The spinless Salpeter equation for a particle of mass 0.5 in a cored logarithmic potential

In the continuum in three dimensions (ħ = c = 1), H = √(p² + 0.25) + V(r), with V = 10 ln(1 + r²). Bound the lowest level E for ℓ = 0, 1 and 3. Gaps are relative to the kinetic energy, without the rest mass.

Bounds are rounded outwards (lower ones down, upper ones up). Gaps and other percentages come from the printed numbers.

Two local substitutes for the root give lower bounds. One is Herbst's inequality, which in the sector ℓ is |p| ≥ C/r with C = 2Γ(ℓ/2 + 1)²/Γ(ℓ/2 + ½)². It's applied after √(p² + 0.25) ≥ s|p| + 0.5√(1 − s²) for any s in [0, 1]. The other uses that the square root is operator monotone: for any φ(r), 0.25 + p² ≥ M = 0.25 + φ′ + (2ℓ + 2)φ/r − φ², so H ≥ V + √M if M ≥ 0. From above, the root lies below each tangent (0.25 + p² + μ²)/(2μ), which gives a Schrödinger operator, and Ritz's method can take it exactly in momentum space. All bounds are proved in interval arithmetic. Brackets show the gap to the best bound on the other side.

For ℓ = 0, where the kinetic energy is about 2.62 (uncertified):
- With C = 2/π and s = 0.97, V + 0.97C/r ≥ 2.904, with its minimum at r ≈ 0.32, and the mass adds about 0.122, so E ≥ 3.02 (70%).
- φ = 1.7r/(0.25 + r²) gives M = 0.25 + 5.1/(0.25 + r²) − 6.29r²/(0.25 + r²)² and E ≥ 4.05 (31%), tightest at r ≈ 0.35.
- The best φ solves a Klein–Gordon problem: a validated node count shows 0.25 + p² ≥ max(4.4 − V, 0)², so E ≥ 4.40 (17%).
- The nonrelativistic tangent μ = 0.5 adds 0.5 to the level of p² + V, at most 8.015, so E ≤ 8.52 (157%).
- The tangent μ = 3.3 adds about 1.688 to the level of p²/6.6 + V, at most 3.438, so E ≤ 5.13 (28%).
- The radial function e^(−3.7r) has ⟨V⟩ ≈ 1.800 and ⟨p²⟩ = 13.69, so Jensen's inequality would put its kinetic term below 3.734. Its momentum density, ∝ p²/(p² + 13.69)⁴, gives about 3.196, so E ≤ 5.00 (23%).
- Polynomials of 4, 6 and 8 terms times e^(−6r) give E ≤ 4.8546, 4.8518 and 4.8517 (1.1 s).
So 4.40 ≤ E ≤ 4.8517, a gap of 17%. The last Ritz step gained under 0.1% of that.

For ℓ = 1, where the kinetic energy is about 3.85 (uncertified):
- With C = π/2 and s = 0.99, V + 0.99C/r ≥ 5.299, with its minimum at r ≈ 0.45, and the mass adds about 0.0705, so E ≥ 5.36 (39%).
- φ = 20r e^(−2r) gives M = 0.25 + 100e^(−2r) − 40r e^(−2r) − 400r²e^(−4r) and E ≥ 6.22 (17%), tightest at r ≈ 0.55.
- φ = 20.4r e^(−2r) − 12r e^(−5r) gives M = 0.25 + 102e^(−2r) − 40.8r e^(−2r) − 416.16r²e^(−4r) − 60e^(−5r) + 60r e^(−5r) + 489.6r²e^(−7r) − 144r²e^(−10r) and E ≥ 6.37 (13%), tightest at r ≈ 0.51.
- The best φ gives E ≥ 6.66 (5.4%).
- The nonrelativistic tangent μ = 0.5 adds 0.5 to the level of p² + V, at most 12.521, so E ≤ 13.03 (165%).
- The tangent μ = 4.5 adds about 2.278 to the level of p²/9 + V, at most 4.835, so E ≤ 7.12 (12%).
- The radial function r e^(−4.8r) has ⟨V⟩ ≈ 2.6091 and ⟨p²⟩ = 23.04, so Jensen's inequality would put its kinetic term below 4.826. Its momentum density, ∝ p⁴/(p² + 23.04)⁶, gives about 4.3810, so E ≤ 7.00 (8.8%).
- Polynomials of 4, 6 and 8 terms times r e^(−8r) give E ≤ 6.8700, 6.8690 and 6.8690 (1.3 s).
So 6.66 ≤ E ≤ 6.8690, a gap of 5.4%. The last Ritz step gained under 0.1% of that.

For ℓ = 3, where the kinetic energy is about 5.75 (uncertified):
- With C = 9π/8 and s = 1, V + C/r ≥ 8.952, with its minimum at r ≈ 0.63, so E ≥ 8.95 (20%).
- φ = 6r/(0.25 + r²) gives M = 0.25 + 54/(0.25 + r²) − 48r²/(0.25 + r²)² and E ≥ 9.48 (11%), tightest at r ≈ 0.68.
- φ = 3r/(0.25 + r²) + 7.8r e^(−r) gives M = 0.25 + 27/(0.25 + r²) + 70.2e^(−r) − 7.8r e^(−r) − 15r²/(0.25 + r²)² − 46.8r²e^(−r)/(0.25 + r²) − 60.84r²e^(−2r) and E ≥ 9.69 (7.3%), tightest at r ≈ 0.66.
- The best φ gives E ≥ 10.049 (1.1%).
- The nonrelativistic tangent μ = 0.5 adds 0.5 to the level of p² + V, at most 19.9456, so E ≤ 20.446 (181%).
- The tangent μ = 6.4 adds about 3.2195 to the level of p²/12.8 + V, at most 7.0973, so E ≤ 10.317 (4.7%).
- The radial function r³ e^(−6.6r) has ⟨V⟩ ≈ 3.9332 and ⟨p²⟩ = 43.56, so Jensen's inequality would put its kinetic term below 6.6190. Its momentum density, ∝ p⁸/(p² + 43.56)¹⁰, gives about 6.2664, so E ≤ 10.200 (2.6%).
- Polynomials of 4, 6 and 8 terms times r³ e^(−10r) give E ≤ 10.11308, 10.11258 and 10.11256 (1.3 s).
So 10.049 ≤ E ≤ 10.11256, a gap of 1.1%. The last Ritz step gained under 0.1% of that.

The step from ℓ = 0 to ℓ = 1 is therefore between 1.80 and 2.47.